From D towards DQG, one inequality at a time: singlet ozone (O₃) with O1–O2 at 2.1 Å, (4e, 4o)

The model geometry, chosen for the singlet, is C2v, with these bond lengths in Å: O1–O2, O2–O3 1.23. Angle: O1–O2–O3 119°. From there O1–O2 is set to 2.1 Å, the pieces moving rigidly. H is the Coulomb Hamiltonian of 4 electrons in the 4 natural orbitals of a ¹A′ CASSCF/cc-pVDZ solution, with 10 inner orbitals (9 a′, 1 a″) kept full. This finite model is defined by its integrals in double precision, and its lower bounds say nothing about the continuum.

Orbitals (Cs labels; main atomic weights):
1 (a′): σ(O1–O2); O1 2p 51%, O2 2p 36%
2 (a″): mixed π; O1 2p 51%, O3 2p 38%
3 (a″): π*(O–O); O1 2p 49%, O3 2p 37%
4 (a′): σ*(O1–O2); O1 2p 49%, O2 2p 39%

The determinant Φ with occupations |2200⟩ lies at −223.9510 hartree. E is H's lowest singlet eigenvalue, in millihartree (mEh) from there, and −E will be called the correlation energy. Starting from the D lower bound, how much does each short violated inequality of type Q or G buy?

Energy bounds are rounded outwards (lower ones down, upper ones up). The gaps and percentages that follow come from the printed numbers.

⟨H⟩ is linear in the one- and two-electron density matrices (the moments), so its minimum under conditions that every state obeys is a lower bound, here certified in interval arithmetic. The minimizing moments are called the optimum. With annihilators a, occupations n = a†a and their total N, ⟨B†B⟩ ≥ 0 for any linear combination B of monomials aa (D), a†a† (Q) or a†a (G). The moments are spin-invariant, and obey the sum rules ⟨X(N − 4)⟩ = ⟨XS_z⟩ = 0 for X = 1 or a†a.

Full CI (12 ¹A′ functions) gives a state Ψ with the leading weights |2200⟩ 0.324, |2020⟩ 0.258, |1111⟩ 0.176, |0202⟩ 0.130, |0022⟩ 0.112 and occupations 1.341, 1.084, 0.916, 0.659. With such a weight, Φ may lie well above the Hartree–Fock determinant, which would make relative gaps look smaller. Ψ proves E ≤ −436.83 and is numerically exact, so a lower bound's gap to that is its own slack. D gives E ≥ −1237.9, a gap of 183% of the correlation energy, and DQG gives E ≥ −440.51 (0.84%, in 0.02 s). Each step below finds a few monomials that expose a violation in the last optimum, imposes the condition on all their combinations (a small block of its matrix), and minimizes again. Progress is given as a share of the way from D to DQG. Moments are uncertified, and those of the D optimum include the occupations 0.002, 1.998, 1.998, 0.002.

Step 1. The optimum violates G on orbitals 2 [mixed π] and 3 [π*(O–O)]. Take B₁ = a†₃↓a₂↓ and B₂ = a†₂↑a₃↑.
rounded mean of | Ψ | D
B₁†B₁ = n₂↓(1−n₃↓) = n₂↓ − n₂↓n₃↓ | 0.483 | 0.000
B₂†B₂ = (1−n₂↑)n₃↑ = n₃↑ − n₂↑n₃↑ | 0.400 | 0.000
B₁†B₂ = a†₂↓a₃↓a†₂↑a₃↑ = a†₂↑a†₂↓a₃↓a₃↑ | −0.410 | −1.499
In the last column B₁ has a mean square of about zero, which by Cauchy–Schwarz leaves no room for such a cross term. For B = B₁ + B₂, ⟨B†B⟩ = 0.000 + 0.000 − 2×1.499 = −2.998, against 0.063 in Ψ. Then E ≥ −1233.3, up by 4.6, and 0.6% of the way.

Step 2. The optimum violates G on orbitals 1 [σ(O1–O2)], 2 [mixed π] and 3 [π*(O–O)]. Take B₁ = a†₂↑a₁↓ and B₂ = a†₃↑a₁↓.
rounded mean of | Ψ | after step 1
B₁†B₁ = n₁↓(1−n₂↑) = n₁↓ − n₁↓n₂↑ | 0.271 | 0.020
B₂†B₂ = n₁↓(1−n₃↑) = n₁↓ − n₁↓n₃↑ | 0.341 | −0.019
B₁†B₂ = −n₁↓a†₃↑a₂↑ | 0.000 | −0.404
The last column's −0.019 for B₂ is already impossible, and the cross term makes it worse. For B = B₁ + B₂, ⟨B†B⟩ = 0.020 − 0.019 − 2×0.404 = −0.807, against 0.612 in Ψ. Then E ≥ −1213.4, up by 19.9, and 3.1% of the way.

Step 3. The optimum violates G on orbitals 1 [σ(O1–O2)] and 2 [mixed π]. Take B₁ = a†₁↑a₂↑ and B₂ = a†₂↓a₁↓.
rounded mean of | Ψ | after step 2
B₁†B₁ = (1−n₁↑)n₂↑ = n₂↑ − n₁↑n₂↑ | 0.204 | 0.174
B₂†B₂ = n₁↓(1−n₂↓) = n₁↓ − n₁↓n₂↓ | 0.333 | 0.047
B₁†B₂ = a†₂↑a₁↑a†₂↓a₁↓ = a†₂↑a†₂↓a₁↓a₁↑ | 0.002 | −0.360
In the last column the cross term's size exceeds the Cauchy–Schwarz limit √(0.174×0.047) = 0.090. For B = B₁ + B₂, ⟨B†B⟩ = 0.174 + 0.047 − 2×0.360 = −0.499, against 0.541 in Ψ. Then E ≥ −1213.0, up by 0.4, and 3.1% of the way.

Step 4. The optimum violates G on orbitals 1 [σ(O1–O2)], 2 [mixed π], 3 [π*(O–O)] and 4 [σ*(O1–O2)]. Take B₁ = a†₃↑a₄↓ and B₂ = a†₂↑a₁↓.
rounded mean of | Ψ | after step 3
B₁†B₁ = (1−n₃↑)n₄↓ = n₄↓ − n₃↑n₄↓ | 0.143 | 0.050
B₂†B₂ = n₁↓(1−n₂↑) = n₁↓ − n₁↓n₂↑ | 0.271 | 0.045
B₁†B₂ = a†₄↓a₃↑a†₂↑a₁↓ = a†₂↑a†₄↓a₃↑a₁↓ | 0.099 | 0.369
In the last column the cross term's size exceeds the Cauchy–Schwarz limit √(0.050×0.045) = 0.047. For B = B₁ − B₂, ⟨B†B⟩ = 0.050 + 0.045 − 2×0.369 = −0.643, against 0.216 in Ψ. Then E ≥ −1205.5, up by 7.5, and 4.1% of the way.

Step 5. The optimum violates G on orbitals 1 [σ(O1–O2)], 2 [mixed π], 3 [π*(O–O)] and 4 [σ*(O1–O2)]. Take B₁ = a†₃↑a₂↑, B₂ = a†₂↓a₃↓ and B₃ = a†₁↑a₄↑.
rounded mean of | Ψ | after step 4
B₁†B₁ = n₂↑(1−n₃↑) = n₂↑ − n₂↑n₃↑ | 0.483 | 0.528
B₂†B₂ = (1−n₂↓)n₃↓ = n₃↓ − n₂↓n₃↓ | 0.400 | 0.471
B₃†B₃ = (1−n₁↑)n₄↑ = n₄↑ − n₁↑n₄↑ | 0.271 | 0.443
B₁†B₂ = a†₂↑a₃↑a†₂↓a₃↓ = a†₂↑a†₂↓a₃↓a₃↑ | −0.410 | −0.499
B₁†B₃ = a†₂↑a₃↑a†₁↑a₄↑ = −a†₁↑a†₂↑a₄↑a₃↑ | 0.103 | −0.386
B₂†B₃ = a†₃↓a₂↓a†₁↑a₄↑ = −a†₁↑a†₃↓a₄↑a₂↓ | −0.099 | −0.183
For B = B₁ + B₂ + B₃, the last column gives ⟨B†B⟩ = 0.528 + 0.471 + 0.443 − 2×0.499 − 2×0.386 − 2×0.183 = −0.694, against 0.342 in Ψ. Then E ≥ −1194.3, up by 11.2, and 5.5% of the way.

Step 6. The optimum violates G on orbitals 1 [σ(O1–O2)] and 2 [mixed π]. Take B₁ = a†₂↑a₁↓ and B₂ = a†₁↑a₂↓.
rounded mean of | Ψ | after step 5
B₁†B₁ = n₁↓(1−n₂↑) = n₁↓ − n₁↓n₂↑ | 0.271 | 0.255
B₂†B₂ = (1−n₁↑)n₂↓ = n₂↓ − n₁↑n₂↓ | 0.143 | 0.035
B₁†B₂ = a†₁↓a₂↑a†₁↑a₂↓ = −a†₁↑a†₁↓a₂↓a₂↑ | −0.002 | 0.354
In the last column the cross term's size exceeds the Cauchy–Schwarz limit √(0.255×0.035) = 0.094. For B = B₁ − B₂, ⟨B†B⟩ = 0.255 + 0.035 − 2×0.354 = −0.418, against 0.418 in Ψ. Then E ≥ −1193.7, up by 0.6, and 5.5% of the way.

Step 7. The optimum violates G on orbitals 1 [σ(O1–O2)], 2 [mixed π], 3 [π*(O–O)] and 4 [σ*(O1–O2)]. Take B₁ = a†₄↓a₁↓, B₂ = a†₃↓a₂↓ and B₃ = a†₁↑a₄↑.
rounded mean of | Ψ | after step 6
B₁†B₁ = n₁↓(1−n₄↓) = n₁↓ − n₁↓n₄↓ | 0.612 | 0.452
B₂†B₂ = n₂↓(1−n₃↓) = n₂↓ − n₂↓n₃↓ | 0.483 | 0.408
B₃†B₃ = (1−n₁↑)n₄↑ = n₄↑ − n₁↑n₄↑ | 0.271 | 0.372
B₁†B₂ = a†₁↓a₄↓a†₃↓a₂↓ = −a†₁↓a†₃↓a₄↓a₂↓ | 0.111 | −0.298
B₁†B₃ = a†₁↓a₄↓a†₁↑a₄↑ = a†₁↑a†₁↓a₄↓a₄↑ | −0.375 | −0.498
B₂†B₃ = a†₂↓a₃↓a†₁↑a₄↑ = −a†₁↑a†₂↓a₄↑a₃↓ | −0.115 | −0.343
For B = B₁ + B₂ + B₃, the last column gives ⟨B†B⟩ = 0.452 + 0.408 + 0.372 − 2×0.298 − 2×0.498 − 2×0.343 = −1.046, against 0.608 in Ψ. Then E ≥ −1000.6, up by 193.1, and 30% of the way.

Step 8. The optimum violates G on orbitals 1 [σ(O1–O2)], 2 [mixed π], 3 [π*(O–O)] and 4 [σ*(O1–O2)]. Take B₁ = a†₃↑a₁↓ and B₂ = a†₂↑a₄↓.
rounded mean of | Ψ | after step 7
B₁†B₁ = n₁↓(1−n₃↑) = n₁↓ − n₁↓n₃↑ | 0.341 | 0.251
B₂†B₂ = (1−n₂↑)n₄↓ = n₄↓ − n₂↑n₄↓ | 0.128 | −0.019
B₁†B₂ = a†₁↓a₃↑a†₂↑a₄↓ = a†₁↓a†₂↑a₄↓a₃↑ | 0.115 | 0.320
The last column's −0.019 for B₂ is already impossible, and the cross term makes it worse. For B = B₁ − B₂, ⟨B†B⟩ = 0.251 − 0.019 − 2×0.320 = −0.408, against 0.239 in Ψ. Then E ≥ −969.0, up by 31.6, and 34% of the way.

Step 9. The optimum violates G on orbitals 1 [σ(O1–O2)], 3 [π*(O–O)] and 4 [σ*(O1–O2)]. Take B₁ = a†₁↑a₃↓ and B₂ = a†₄↑a₃↓.
rounded mean of | Ψ | after step 8
B₁†B₁ = (1−n₁↑)n₃↓ = n₃↓ − n₁↑n₃↓ | 0.128 | 0.216
B₂†B₂ = n₃↓(1−n₄↑) = n₃↓ − n₃↓n₄↑ | 0.271 | −0.016
B₁†B₂ = −n₃↓a†₄↑a₁↑ | 0.001 | 0.161
The last column's −0.016 for B₂ is already impossible, and the cross term makes it worse. For B = B₁ − B₂, ⟨B†B⟩ = 0.216 − 0.016 − 2×0.161 = −0.122, against 0.397 in Ψ. Then E ≥ −967.5, up by 1.5, and 34% of the way.

Step 10. The optimum violates G on orbital 2 [mixed π]. For B = a†₂↑a₂↓, B†B = (1−n₂↑)n₂↓ = n₂↓ − n₂↑n₂↓ has the mean 0.088 in Ψ, but −0.063 in that optimum. Then E ≥ −965.7, up by 1.8, and 34% of the way.

Some later steps, taken in the same way:
step | type | the block's lowest eigenvalue | E ≥ | of the way | gap over −E
15 | G | −0.069 | −954.2 | 36% | 118%
20 | G | −0.013 | −927.7 | 39% | 112%
30 | Q | −0.00014 | −925.4 | 39% | 112%
33 | Q | −0.000003 | −925.4 | 39% | 112%

At step 10, withdrawing the block of step 1, 2, 3, 4, 5, 6, 7, 8, 9 or 10 would cost under 0.1, under 0.1, under 0.1, 15.4, 195.4, 0.1, 227.1, 33.5, 2.2 or 1.8 mEh. After step 33 the search finds nothing more to add. After step 33, the whole matrices still have an eigenvalue of −0.0027 in Q and −0.74 in G.